Two strictly correlated electrons in a triple dot

In continuous three-dimensional space, the density ρ is a sum of normalized Gaussians ∝ exp(−a|r − R|²) with centres R on the z axis: weight 0.8 with a = 1 at z = 0, weight 0.4 with a = 4 at z = 4 and weight 0.8 with a = 1 at z = 6.5. At distance d the two electrons repel with 1/d. V is the least mean repulsion of any plan, a joint distribution of their positions with density ρ.

Bounds on V are rounded outwards (lower ones down, upper ones up). Percentages come from the printed numbers.

Let s be the distance from the z axis. Each electron has ⟨z⟩ = 3.4, a variance of 8.97 in z, and ⟨s²⟩ = 0.850. The mean d² is at most 4(8.97 + 0.850), which would need a fixed centre of mass. As 1/d is falling and convex in d², V ≥ 0.1595, which misses by 13% of V (in percentages, the best upper bound below stands for V). Independent electrons would repel by 0.472 (uncertified).

Putting them on opposite sides of the axis keeps ρ and maximizes d² = (z − z′)² + (s + s′)², which leaves a transport problem in the half-plane of (z, s). On a mesh, a plan that pairs cells gives an upper bound. A bilinear Kantorovich potential with u(r) + u(r′) ≤ 1/d everywhere gives V ≥ ∫ρu. Both allow for the curvature of 1/d, at most 2/d³, inside the cells, and for the density beyond the mesh.
cells | V ≥ | V ≤ | gap/V | time
18×6 | 0.1698 | 0.1851 | 8.3% | 0.2 s
30×10 | 0.1807 | 0.1840 | 1.8% | 0.4 s
48×16 | 0.18260 | 0.18353 | 0.51% | 3 s
72×24 | 0.18303 | 0.18339 | 0.20% | 22 s
108×36 | 0.183168 | 0.183340 | 0.094% | 500 s

Moving the dots, with their shapes fixed (72×24 cells):
centres | V ≥ | V ≤
0, 1, 1.625 | 0.4166 | 0.4182
0, 2, 3.25 | 0.3037 | 0.3046
0, 6, 9.75 | 0.1298 | 0.1301

The rest is uncertified, from the finest mesh. For an electron at a given z, the table has the density per unit length, the mean number to its left, its partner's mean position and distance, u on and off the axis, and half the Hartree potential on the axis, which an independent partner would give. Only the potentials' slopes are comparable.
z | per length | number to the left | partner's z | distance | u, s = 0 | u, s = 0.8 | ½v_H
−1 | 0.17 | 0.06 | 4.2 | 5.4 | 0.008 | 0.005 | 0.43
0 | 0.45 | 0.40 | 6.0 | 6.3 | 0.037 | 0.034 | 0.56
1 | 0.17 | 0.74 | 6.8 | 6.1 | 0.062 | 0.059 | 0.48
2 | 0.01 | 0.80 | 6.9 | 5.4 | 0.092 | 0.087 | 0.39
3 | 0.01 | 0.80 | 7.1 | 4.3 | 0.136 | 0.126 | 0.45
4 | 0.45 | 1.00 | 2.2 | 5.1 | 0.191 | 0.177 | 0.71
5 | 0.06 | 1.21 | −0.1 | 5.7 | 0.157 | 0.152 | 0.54
6 | 0.35 | 1.39 | 0.1 | 6.3 | 0.129 | 0.127 | 0.58
7 | 0.35 | 1.81 | 1.9 | 5.4 | 0.105 | 0.102 | 0.54

The plan has a correlation coefficient of −0.63 along the axis and −0.86 across it. Its mean d² is 32.377, against the limit of 39.3, and d has mean 5.6214 and spread 0.88. With 0.80 electrons below z = 2, both lie on one side of it with probability 0.20; the least possible is 0.20, and independence gives 0.52.